Proving the ground-state spin of a dimer of σ-bonded four-orbital ions with six electrons as Hund's coupling varies

The cluster has eight orbitals and six electrons, with model parameters in eV:
- ion A: orbitals σ, a, b and c at ε = 0; U = 1.5, J = 0.3
- ion B: orbitals σ, a, b and c at ε = −0.5; U = 1.5, J = 0.3
Each atom has Σ εᵢnᵢ + U Σ nᵢ↑nᵢ↓, plus Kanamori's (U − 5J/2)nᵢnⱼ − 2J Sᵢ·Sⱼ + J(c†ᵢ↑c†ᵢ↓cⱼ↓cⱼ↑ + h.c.) for each pair of its orbitals. The hopping −t Σσ (c†ᵢσ cⱼσ + h.c.) has t = 0.8 for A(σ)–B(σ).

Let H(λ) be this Hamiltonian with J multiplied by λ. E(S) is the finite model's lowest energy with six electrons and total spin S. Which spin is lowest at each point of 0.6 ≤ λ ≤ 1.2?

Lower bounds are rounded down, intervals where the spin is proved are rounded inwards, and those that contain a crossing outwards. Percentages come from the printed intervals.

Values on a grid prove nothing in between, but each E is a minimum of functions linear in λ, and so is concave. It therefore lies above the chord through any two lower bounds, between their points, and below the straight line ⟨H(λ)⟩ of any one trial state, whose slope is that state's energy of the J terms per unit λ. The lower bounds below come from verified Cholesky factorizations (the numbers of multiplets are 1176 for S = 0 and 28 for S = 3; 4.2 s in all), and the lines from the lowest state at each point, rounded upwards.

λ | E(0) ≥ | line above E(0) | E(3) ≥ | line above E(3) | other spins ≥
0.6 | 3.4510 | 6.5354 − 5.1405λ | 3.6575 | 7.093 − 5.7256λ | 3.4724
0.8 | 2.4179 | 6.568 − 5.1875λ | 2.5078 | 7.1258 − 5.7724λ | 2.4477
0.95 | 1.6377 | 6.5905 − 5.2133λ | 1.6392 | 7.1582 − 5.8093λ | 1.6729
1.2 | 0.3302 | 6.6241 − 5.2448λ | 0.1790 | 7.226 − 5.8724λ | 0.2432

The lines above E(0) from λ = 0.6 and 0.8 meet at λ ≈ 0.693617, at a height of 2.9699. The nearest rival chord, under the other spins, is at 2.9928 there and clears both ends too, so S = 0 on that whole interval. Between λ = 1.2 and 0.95, the chord under E(0) minus the line 7.226 − 5.8724λ above E(3) goes from 0.15108 to −0.00952, which gives S = 3 from 1.2 down to 0.965. The points were chosen one at a time, each near the middle of a long stretch that was still open. Using every interval's chords and the lines from its two ends, they decide this much:

point added | proved | share of the range left open
0.6 and 1.2 | S = 0 on (0.6, 0.688); S = 3 on (1.07, 1.2) | 64%
0.8 | S = 0 on (0.6, 0.891); S = 3 on (1.023, 1.2) | 22%
0.95 | S = 0 on (0.6, 0.9521); S = 3 on (0.9529, 1.2) | 0.13%

The singlet and the septet cross somewhere in 0.9521 ≤ λ ≤ 0.9529. At λ = 0.95 their lines' slopes are −5.2133 and −5.8093, so raising λ favours the septet.